A one-dimensional cluster ABC with contact forces

The real line holds one particle A of mass 2, one particle B of mass 1 and one particle C of mass 4. H = Σpᵢ²/2mᵢ + Σgᵢⱼδ(xᵢ − xⱼ) over three pairs (ħ = 1), where g(AB) = 1, g(AC) = −2 and g(BC) = −1. Is ABC stable, and where is the bottom E of its spectrum?

Decimal bounds, including those on the margin of stability, are rounded outwards (lower ones down, upper ones up). Percentages come from the printed bounds.

A pair of reduced mass μ has the cusp exp(−κ|x|), with κ = −μg: κ(AB) = −1 × 2/3 = −2/3, κ(AC) = 2 × 4/3 = 8/3 and κ(BC) = 1 × 4/5 = 4/5. So AC is bound at −½ × 8/3 × 2 = −8/3 and BC is bound at −½ × 4/5 × 1 = −2/5.

Hall–Post: the internal kinetic energy is the sum of the pairs' relative ones with weights (mᵢ + mⱼ)/7, and each weight divides that pair's energy. Dropping the AB repulsion leaves E ≥ −(8/3)/(6/7) − (2/5)/(5/7) = −826/225 ≥ −3.6712.

Barta: E is at least the least Hψ/ψ of any positive ψ. The product ψ of the three cusps cancels every δ, and decays in each gap at the rate a = Σκ of the pairs spanning it. With vᵢ = −∂ᵢ ln ψ/mᵢ, the three orderings up to reflection have
ordering | a | v | Hψ/ψ = −Σ½mv² | probability
ABC | 2, 52/15 | −1, −22/15, 13/15 | −1 − 242/225 − 338/225 = −161/45 | 1/42
ACB | 2, 2/15 | −1, 7/15, 2/15 | −1 − 98/225 − 2/225 = −13/9 | 13/21
BAC | 2/15, 52/15 | −2/15, −5/3, 13/15 | −2/225 − 25/9 − 338/225 = −193/45 | 5/14
The least value, in BAC, proves E ≥ −193/45 ≥ −4.2889. The probabilities go as 1/Πa, and averaging gives E ≤ −113/45 ≤ −2.5111.

The v need not be a gradient. Squaring ∂ᵢ + mᵢvᵢ proves E ≥ −max Σ½mv² whenever the separation speeds of two neighbours, before and after their exchange, add up to at least −2g: −2 for AB, 4 for AC and 2 for BC. The optimum rounds to this, with v reversed and negated in mirror images.
ordering | v | Σ½mv²
ABC | −0.68, −1.53, 0.73 | 2.69865
ACB | −1.38, 0.61, 0.35 | 2.70985
BAC | −0.16, −1.31, 0.7 | 2.7089
In ACB, for instance, AC has 1.99 + 2.01 = 4 with CAB and CB has −0.26 + 2.26 = 2 with ABC. Hence E ≥ −2.70985.

For an upper bound, let the rate in a gap depend freely on the two groups that it separates: a = 2.7 for A–BC, 0.01 for B–AC and 2.7 for C–AB.
ordering | probability | v | Σ½mv² | contacts Σga
ABC | 0.0018 | −1.35, 0, 0.675 | 2.734 | 2.7 − 2.7 = 0
ACB | 0.4991 | −1.35, 0.6725, 0.01 | 2.727 | −5.4 − 0.01 = −5.41
BAC | 0.4991 | −0.01, −1.345, 0.675 | 2.720 | 0.01 − 5.4 = −5.39
The unrounded entries give E ≤ −2.6663, and sums of 3, 8 and 24 such functions give −2.6688, −2.6807 and −2.6823 (0.40 s).

Against E ≤ −2.6823, relative gaps are 37% for Hall–Post, 60% for Barta and 0.99% for the unrounded v, whose bound is −2.7088 (6 ms). Dropping the AB repulsion lowers that to −3.092. Uncertified, the optimum's multipliers (and the trial state) give probability 0.474 (0.498) to ACB, 0.470 (0.471) to BAC and 0.056 (0.031) to ABC, while ⟨δ⟩ is 0.15 (0.13) for AB, 2.62 (2.65) for AC and 0.32 (0.20) for BC.

Thresholds are −8/3 for B + AC, −2/5 for A + BC and 0 for C + AB. So ABC is stable, by at least 0.0156 and at most 0.0422, against B + AC.